The 4fσ level of ClH¹⁷⁺ at R = 1.2 bohr

An electron in ℝ³ has H = −½Δ − 17/r_A − 1/r_B in atomic units, with A and B fixed 1.2 apart. In ξ = (r_A+r_B)/1.2 and η = (r_B−r_A)/1.2, 4fσ has axial angular momentum m = 0, no node in ξ and 3 nodes in η. We enclose the 4fσ eigenvalue E.

Bounds are rounded outwards (lower ones down, upper ones up). Gaps and percentages come from the printed numbers, unless stated otherwise.

At R = 0 the level is the 4f state of charge 18, at −81/8. 1sσ, 2pσ, 3dσ and 4fσ never cross, so at large R they end at −289/2 (n = 1 on A), −289/8 (n = 2 on A), −289/18 (n = 3 on A) and −289/32 (n = 4 on A), 4fσ with parabolic numbers n₁ = 0, n₂ = 3.

With E = −(25/18)p², 2r_Ar_B(H−E) splits into
X = −∂(ξ²−1)∂ + p²(ξ²−1) − 21.6ξ on ξ > 1 and Y = −∂(1−η²)∂ + p²(1−η²) − 19.2η on |η| < 1.
Let α be X's lowest eigenvalue, and β Y's fourth. Both grow with p, and they cancel at the p of 4fσ. So any p and λ with α ≥ λ ≥ −β prove E ≥ −(25/18)p², and the reverse inequalities prove the reverse.

For a lower bound take p = 2.81 and λ = −19.87, and put ν = 21.6/2p = 1080/281 and x = 5.62(ξ−1). Expand in Laguerre functions, f = e^(−x/2) Σ cₖLₖ(x). X is the diagonal 11.24(k+1/2) − ν(ν−1) − 21.6, plus D†D with D = x d/dx + x/2 − 799/281. D†D is a sum of squares that link neighbouring k. Dropping the squares that reach k ≥ 3 can only lower X + 19.87. It leaves a diagonal tail ≥ 26.6 and this form, exact in the proof and rounded here:
−7.038c₀² + 4.202c₁² + 15.44c₂² + (2.843c₀ + c₁)² + (1.843c₁ + 2c₂)².
Gaussian elimination, here and below on the exact form, gives the pivots 1.05 (c₀), 0.875 (c₁), 3.90 (c₂). Each negative one counts an eigenvalue under λ, and with no negative pivot, α ≥ −19.87.

On series Σ (2l+1)uₗPₗ(η) of Legendre polynomials, Y − 19.87 has the form Σ [(2l+1)(l²+l−39.07)uₗ² + 19.2(l+1)(uₗ−uₗ₊₁)² + 7.8961(l+1)(l+2)(uₗ−uₗ₊₂)²/(2l+3)]. Dropping the squares that reach l ≥ 9 leaves a tail ≥ 50.93 and this symmetric 9×9 band matrix:
l | diagonal | to l+1 | to l+2 | pivot
0 | −14.61 | −19.2 | −5.264 | −14.6
1 | −44.13 | −38.4 | −9.475 | −18.9
2 | −50.55 | −57.6 | −13.54 | 3.79
3 | −28.07 | −76.8 | −17.55 | −484
4 | 36.24 | −96 | −21.53 | 93.4
5 | 154.5 | −115.2 | −25.51 | 72.6
6 | 338.7 | −134.4 | −29.48 | 81.0
7 | 567.5 | −153.6 | – | 150
8 | 742.9 | – | – | 410
With 3 negative pivots, β ≥ 19.87 and E ≥ −(25/18)(2.81)² ≥ −10.967.

For an upper bound keep every square, but set the coefficients with k ≥ 3 or l ≥ 9 to zero, which can only raise α and β. At p = 2.8, λ = −19.89 and ν = 27/7, X + 19.89 gives
−7.130c₀² + 4.070c₁² + 15.27c₂² + (2.857c₀ + c₁)² + (1.857c₁ + 2c₂)² + (0.8571c₂)²,
which is about −1.1 at (c₀, c₁, c₂) = (13, −5, 1), so α < −19.89. Y − 19.89 gives Σ [(2l+1)(l²+l−39.09)uₗ² + 19.2(l+1)(uₗ−uₗ₊₁)² + 7.84(l+1)(l+2)(uₗ−uₗ₊₂)²/(2l+3)]:
l | diagonal | to l+1 | to l+2 | pivot
0 | −14.66 | −19.2 | −5.227 | −14.7
1 | −44.26 | −38.4 | −9.408 | −19.1
2 | −50.78 | −57.6 | −13.44 | 3.16
3 | −28.40 | −76.8 | −17.42 | −585
4 | 35.81 | −96 | −21.38 | 90.6
5 | 154.0 | −115.2 | −25.33 | 68.3
6 | 338.1 | −134.4 | −29.27 | 62.1
7 | 600.2 | −153.6 | – | 41.0
8 | 952.3 | – | – | −473
With 4 negative pivots, β < 19.89 and E < −10.888.

Keeping N Laguerre and L Legendre terms, and tuning p, gives these bounds on E. The spreads are the distances between the two bounds on α, and on β, at the true p.
N | L | α spread | β spread | lower | upper | gap/(−E) | time
0 | 0 | – | – | −285 | none | – | 5 ms
2 | 5 | 0.5 | 10 | −19.4 | −9.1 | 94% | 8 ms
2 | 7 | 0.5 | 0.8 | −11.9 | −10.7 | 11% | 8 ms
3 | 9 | 0.003 | 0.01 | −10.918 | −10.902 | 0.15% | 8 ms
4 | 11 | 4×10⁻⁷ | 4×10⁻⁵ | −10.903910 | −10.903868 | 0.00039% | 7 ms
4 | 13 | 4×10⁻⁷ | 4×10⁻⁸ | −10.90387087 | −10.90387038 | 4.5×10⁻⁶% | 8 ms
The first row, with no squares, solves 2p + 10.8/p − 116.64/p² = 28.8. With long cuts but one whole group of squares omitted, the bound is −48.2 without 19.2(1−η) (342% too low), −21.0 without p²(1−η²) (93% too low) and −16.3 without D†D (49% too low).

Uncertified, the eigenfunctions of X and Y for 4fσ have ⟨ξ⟩ = 1.353, ⟨ξ²⟩ = 1.931, ⟨η⟩ = −0.395 and ⟨η²⟩ = 0.528. So ⟨1/r_A⟩ = (5/3)(1.353 − 0.395)/(1.931 − 0.528) = 1.14, ⟨1/r_B⟩ = (5/3)(1.353 + 0.395)/(1.931 − 0.528) = 2.08. Their unrounded values give ⟨−½Δ⟩ = 10.5 and, by the virial theorem, dE/dR = 0.32.

Changing B's charge at R = 1.2, cuts that reach a gap of 0.01% before rounding give:
Z_B | p | N | L | E
0 | 2.6 | 4 | 10 | [−9.0320, −9.0312]
0.25 | 2.6 | 4 | 10 | [−9.4638, −9.4629]
0.5 | 2.7 | 4 | 10 | [−9.9191, −9.9182]
0.75 | 2.7 | 4 | 10 | [−10.400, −10.398]
1 | 2.8 | 4 | 10 | [−10.905, −10.903]
1.25 | 2.9 | 4 | 10 | [−11.437, −11.436]
1.5 | 2.9 | 4 | 10 | [−11.997, −11.995]